Lattice gas on the hyperkagome lattice, with V₁, V₂, V₂′ and W

The infinite hyperkagome lattice has sites (1,−1,−1), (2,0,−1), (−1,1,−1), (1,0,0), (0,1,0), (−1,2,0), (−1,−1,1), (0,0,1), (2,2,1), (0,−1,2), (2,1,2), (1,2,2), repeated with periods (4,0,0), (0,4,0) and (0,0,4), with metric R² = x² + y² + z². Each site has an occupation n = 0 or 1, and H = Σ V nᵢnⱼ + Σ W nᵢnⱼnₖ, counting each pair once, with couplings labelled by symmetry class. W acts on every image of the triangle (2,0,−1), (1,0,0), (0,1,0) (2 per site).

class | R² | example | pairs per site
1 | 2 | (1,0,0) to (0,1,0) | 2
2 | 6 | (2,0,−1) to (0,1,0) | 2
2′ | 6 | (1,0,0) to (−1,−1,1) | 1

Bound the least energy per site E₀ at each density θ from 0 to 1, for (V₁, V₂, V₂′, W) = (4, −1, 1, 1) and (8, 1, 2, 1).

With spatial averages θ = ⟨n⟩, P = ⟨nᵢnⱼ⟩ and T = ⟨nᵢnⱼnₖ⟩, the energy per site is E = 2V₁P₁ + 2V₂P₂ + V₂′P₂′ + 2WT. An inequality that holds in every state of a small cluster can be averaged over all the cluster's symmetry images. That makes it a linear constraint on these moments in any configuration, periodic or not. Below, a, b, c, … are the values on a cluster's sites, in order, and brackets give the classes of their pairs. Coexisting domains of two structures attain the chord between their points (θ, E). Kanamori's method proves a chord to be E₀ by writing E minus the chord as a sum of nonnegative terms.

For (4, −1, 1, 1), E = 8P₁ − 2P₂ + P₂′ + 2T. A search of periodic cells suggests these structures, with moments (θ, P₁, P₂, P₂′, T):
I: the empty lattice; (0, 0, 0, 0, 0); E = 0
II: particles only where x + 2y ≡ 0, 3 mod 4 (12-site cell, space group P4₁2₁2); (1/3, 0, 1/3, 0, 0); E = −2/3
III: vacancies only where x + 2y ≡ 0, 3 mod 4 (12-site cell, space group P4₁2₁2); (2/3, 1/3, 2/3, 1/3, 1/3); E = 7/3
IV: the full lattice; (1, 1, 1, 1, 1); E = 9

On the triangle a (2,0,−1), b (1,0,0), c (0,1,0) [ab in class 1; ac in 2; abc in T], L₁ = ⟨a(1−b)(1−c)⟩ = θ − P₁ − P₂ + T ≥ 0.
Chord I–II is exact, as E + 2θ = 2L₁ + 10P₁ + P₂′ ≥ 0.
On the triangle a (1,−1,−1), b (1,0,0), c (0,1,0) [ab, bc in 1; ac in 2′], the integer N = a+b+c has ⟨N⟩ = 3θ and ⟨N²⟩ = 3θ + 4P₁ + 2P₂′, so (N−1)(N−2) ≥ 0 gives L₂ = 1 − 3θ + 2P₁ + P₂′ ≥ 0.
On (1,0,0), (0,1,0), (0,0,1) [all pairs in class 1], (a+b+c−1)(a+b+c−2) ≥ 0 gives L₃ = 1 − 3θ + 3P₁ ≥ 0.
Chord II–III is exact, as E − (9θ − 11/3) = 2L₁ + L₂ + (8/3)L₃ ≥ 0.
On (1,0,0), (−1,−1,1) [in class 2′], L₄ = ⟨(1−a)(1−b)⟩ = 1 − 2θ + P₂′ ≥ 0.
On (1,0,0), (0,1,0) [in class 1], L₅ = ⟨(1−a)(1−b)⟩ = 1 − 2θ + P₁ ≥ 0.
Chord III–IV is exact, as E − (20θ − 11) = 2L₁ + L₄ + 10L₅ ≥ 0.

So at chemical potential μ the ground state has θ = 1/3 for −2 < μ < 9 and θ = 2/3 for 9 < μ < 20. A linear program at fixed θ also bounds E₀, starting from the range that the one-site moment leaves each term alone (Fréchet's inequalities). The table gives its bound at the θ of II and III as larger clusters are admitted, and the worst gap there, relative to the 41/27 by which II beats a random arrangement with the same θ, which has E = 23/27.

θ | 1/3 | 2/3 | gap
each term alone (Fréchet) | −2/3 | 5/3 | 44%
plus L on ≤ 3 sites | −2/3 | 7/3 | 0

For (8, 1, 2, 1), E = 16P₁ + 2P₂ + 2P₂′ + 2T. The candidates are:
I: θ = 0, E = 0
V: particles only where x + y + z ≡ 3 mod 4 (12-site cell, space group R32); (1/4, 0, 0, 0, 0); E = 0
II: θ = 1/3, E = 2/3
VI: particles only where y ≡ 0 mod 2 (12-site cell, space group C222₁); (1/2, 1/6, 1/6, 1/6, 0); E = 10/3
VII: vacancies only at (2,0,−1), (3,1,−1), (1,3,−1), (−1,−2,0), (0,1,0), (0,0,1), (−2,2,1), (3,3,1), (0,4,1), (2,6,1), (1,−2,2), (2,1,2), (0,3,2), (−2,0,3), (1,0,4), with periods (4,0,4), (0,4,4), (4,4,−4) (36-site cell, space group P3₁21); (7/12, 1/4, 1/4, 5/12, 0); E = 16/3
VIII: vacancies only where 2x + 3y − z ≡ 0, 1, 3 mod 8 (24-site cell, space group P222₁); (2/3, 1/3, 5/12, 7/12, 1/12); E = 15/2
IX: vacancies only where x − y − z ≡ 1 mod 4 (12-site cell, space group R32); (3/4, 1/2, 1/2, 1/2, 1/4); E = 21/2
IV: θ = 1, E = 22

Chord I–V is exact, as E = 16P₁ + 2P₂ + 2P₂′ + 2T ≥ 0.
On the tetrahedron a (1,0,0), b (0,1,0), c (−1,−1,1), d (0,0,1) [ab, ad, bd, cd in 1; bc in 2; ac in 2′], N = a+b+c+d has ⟨N⟩ = 4θ and ⟨N²⟩ = 4θ + 8P₁ + 2P₂ + 2P₂′, so (N−1)(N−2) ≥ 0 gives L₆ = 1 − 4θ + 4P₁ + P₂ + P₂′ ≥ 0.
Chord V–II is exact, as E − (8θ − 2) = 2L₆ + 8P₁ + 2T ≥ 0.
Chord II–VI is exact, as E − (16θ − 14/3) = (8/3)L₃ + 2L₆ + 2T ≥ 0.
On the sites of L₆, N = a+b+c+d has ⟨N⟩ = 4θ and ⟨N²⟩ = 4θ + 8P₁ + 2P₂ + 2P₂′, so (N−2)(N−3) ≥ 0 gives L₇ = 3 − 8θ + 4P₁ + P₂ + P₂′ ≥ 0.
Chord VI–VII is exact, as E − (24θ − 26/3) = (8/3)L₃ + 2L₇ + 2T ≥ 0.
On (2,0,−1), (1,0,0), (0,1,0) [ab, bc in 1; ac in 2; abc in T], L₈ = ⟨(1−a)(1−b)(1−c)⟩ = 1 − 3θ + 2P₁ + P₂ − T ≥ 0.
On a cluster of 13 sites, optimized weights (not listed), checked on all 2¹³ states, give L₉ = 32 − 69θ + 34P₁ − 4P₂ + 3P₂′ + 37T ≥ 0.
Chord VII–VIII is not proved: E − (26θ − 148/15) = (28/15)L₃ + (9/5)L₇ + (7/15)L₈ + (1/15)L₉ ≥ 0 falls 1/30 short, at moments (2/3, 1/3, 2/5, 3/5, 1/15) for which no structure was found.
On (2,0,−1), (0,1,0) [in class 2], L₁₀ = ⟨(1−a)(1−b)⟩ = 1 − 2θ + P₂ ≥ 0.
On a (2,1,−2), b (1,−1,−1), c (2,0,−1), d (3,1,−1), e (1,0,0), f (0,1,0), g (4,1,0), k (3,2,0), l (0,0,1), m (2,2,1), o (3,3,1), p (2,1,2), r (1,2,2), add these lines, whose means follow the arrows:
  2d + c + k + l + r − (e + m) → 4θ
  −(ad + be + dg + el + mo + mr) − 2(ce + km) − 3(cd + dk) → −16P₁
  −(ak + bl + cg + de + dm + or) → −6P₂
  2em − (fr + lp) → 0, in a further class 2‴, with R² = 6
  3(cde + dkm) + 2(adk + bel + cdg + mor) + abc + cef + gko + kmp → 18T
Over 2¹³ states the least sum is −4, so L₁₁ = 2 + 2θ − 8P₁ − 3P₂ + 9T ≥ 0.
Chord VIII–IX is not proved: E − (36θ − 116/7) = (64/7)L₅ + 2L₇ + (4/7)L₈ + (2/7)L₁₀ + (2/7)L₁₁ ≥ 0 falls 1/14 short, at moments (5/7, 3/7, 3/7, 4/7, 1/7) for which no structure was found.
Chord IX–IV is exact, as E − (46θ − 24) = 2L₁ + 2L₄ + 18L₅ + 4L₁₀ ≥ 0.
So θ = 1/4 for 0 < μ < 8, θ = 1/3 for 8 < μ < 16 and θ = 1/2 for 16 < μ < 24. This leaves out the structures next to an unproved chord. At θ = 2/3 the linear program's bound, with Fréchet's inequalities always kept, drops from 112/15 to 232/33 without L₇, 826/111 without L₈ and 67/9 without L₉. No other single L matters there.

The searches whose results were kept took 0.7 s.